Quantum bond vibrations in a C₂₁H₁₅⁻ skeleton with one five-membered ring and three six-membered rings

In a Su–Schrieffer–Heeger model without Coulomb terms, 22 π electrons in all, each of spin ½, move on 21 carbon atoms, bonded along 1–2–3–4–5–6–7–8–9–10–11–12–13–8, 1–21–20–3, 4–9, 12–14–15–16–17–18–19–14. The one-electron matrix h has −t on each of the 24 bonds, and each t is the coordinate of its own untruncated oscillator, with the potential (t − 1)²/κ and the quantum ω. In units of an unstrained bond's hopping, κ = 0.6 and ω = 0.05. Enclose the ground energy E, counted from the free oscillators' zero-point energy.

Bounds are rounded outwards (lower ones down, upper ones up), and both terms of a bond's energy are rounded so as to lower it. The tables' gaps come from the printed numbers.

At t = 1, det(x + h) = (x − 1)(x + 1)(x − 2)(x² + x − 1)(x¹⁶ + x¹⁵ − 19x¹⁴ − 18x¹³ + 143x¹² + 125x¹¹ − 552x¹⁰ − 429x⁹ + 1188x⁸ + 781x⁷ − 1447x⁶ − 748x⁵ + 960x⁴ + 344x³ − 310x² − 58x + 36). The occupied Hückel levels are −2.451, −2.211, −2.000, −1.653, −1.368, −1.219, −1.000, −0.900, −0.696, −0.618, −0.365, which before rounding give −28.963. A Lewis structure that doubles 1–21, 3–20, 4–5, 6–7, 8–13, 9–10, 11–12, 14–19, 15–16, 17–18, at t = 1.6, gives E ≤ −10·2.6 = −26.

At any geometry the electrons' energy is at least −tr|X| + μ, with X = h − μ, and tr|X| ≤ tr(A + XA⁻¹X)/2 for every matrix A > 0. That is quadratic in the t's, so H lies above a set of softened harmonic oscillators. For μ = 0 and a diagonal A, each atom adds −A/2. A bond gains −ct², with c the mean of 1/A on its two atoms, and its ground energy is −c/(1 − κc) + (ω/2)(√(1 − κc) − 1).
A = 2.1, as in McClelland's bound, gives E ≥ −21·1.05 − 24(0.6667 + 0.0039) = −38.1444. Better, take A = 2 on the 15 atoms with two bonds and 2.4 on the six atoms with three bonds:
ten bonds of type 2–2: c = 1/2, 1 − κc = 7/10, energy −0.7143 − 0.0041
ten bonds of type 2–3: c = 11/24, 1 − κc = 29/40, energy −0.6322 − 0.0038
four bonds of type 3–3: c = 5/12, 1 − κc = 3/4, energy −0.5556 − 0.0034
So E ≥ −(15·2 + 6·2.4)/2 − 10·0.7184 − 10·0.636 − 4·0.559 = −37.98.

From above, relaxing the bonds to t = 1 + κp, with p the bond order, moves the levels to −3.28, −2.99, −2.75, −2.29, −1.87, −1.63, −1.41, −1.24, −0.98, −0.88, −0.54, at an elastic cost of 5.382. From the unrounded levels, that determinant gives E ≤ −34.329, and mixing in states with one phonon and one electron–hole pair gives E ≤ −34.363 (30 ms). The unrounded levels' HOMO–LUMO gap goes from 0.934 to 1.383. The tables give upper minus lower bound relative to the upper bound's gain over Hückel, here 5.400. The choice A = |X|, with μ at the Fermi level, makes the inequality exact at one geometry. At the relaxed one its diagonal is 1.83, 1.78, 2.09, 2.07, 1.78, 1.87, 1.77, 2.16, 2.10, 1.81, 1.81, 2.11, 1.73, 2.12, 1.82, 1.87, 1.84, 1.87, 1.82, 1.78, 1.83. The first two rows are worked above, and each later bound is a separate certificate with a full matrix A.
A | E ≥ | gap
a number | −38.1444 | 70%
by number of bonds | −37.98 | 67%
|X| with every t ≈ 1.36 | −34.521 | 2.9%
|X| at the relaxed geometry | −34.462 | 1.8%
optimized (90 ms) | −34.462 | 1.8%

At the relaxed geometry the comparison potential touches the true one and is convex, so for classical nuclei that geometry is the global minimum (to 10⁻⁶ in energy). The optimized A leaves frequencies of 0.70 to 0.86 times ω. Against the determinant it loses 0.133, 0.44% of that in the potential's minimum and 99.56% in zero-point energy, while the phonon admixture gains 0.034. Uncertified:
bonds | Hückel p | relaxed t | mean t in the lower bound
1–2, 20–21 | 0.67 | 1.40 | 1.40
1–21 | 0.63 | 1.37 | 1.37
2–3, 3–20 | 0.59 | 1.36 | 1.35
3–4 | 0.40 | 1.22 | 1.22
4–5 | 0.66 | 1.41 | 1.41
4–9 | 0.51 | 1.30 | 1.30
5–6 | 0.62 | 1.36 | 1.36
6–7 | 0.71 | 1.44 | 1.44
7–8 | 0.55 | 1.32 | 1.32
8–9 | 0.52 | 1.32 | 1.32
8–13, 9–10, 11–12 | 0.56 | 1.33 | 1.33
10–11 | 0.73 | 1.45 | 1.45
12–13 | 0.67 | 1.42 | 1.42
12–14 | 0.37 | 1.20 | 1.20
14–15, 14–19 | 0.62 | 1.38 | 1.37
15–16, 18–19 | 0.68 | 1.41 | 1.41
16–17, 17–18 | 0.66 | 1.40 | 1.39

one change | range of relaxed t | E ≥, relaxed A | E ≥, optimized A | E ≤ | gap
ω = 0.03 | as above | −34.409 | −34.409 | −34.349 | 1.1%
ω = 0.3 | as above | −35.123 | −35.103 | −34.507 | 11%
ω = 0.5 | as above | −35.651 | −35.598 | −34.603 | 18%
ω = 1 | as above | −36.972 | −36.783 | −34.794 | 34%
κ = 0.1 | 1.04 to 1.07 | −29.882 | −29.882 | −29.862 | 2.2%
κ = 0.2 | 1.07 to 1.15 | −30.799 | −30.799 | −30.762 | 2.1%
κ = 0.3 | 1.11 to 1.22 | −31.716 | −31.716 | −31.661 | 2.0%
κ = 1.2 | 1.35 to 1.93 | −39.953 | −39.951 | −39.778 | 1.6%
κ = 1.5 | 1.42 to 2.18 | −42.702 | −42.699 | −42.494 | 1.5%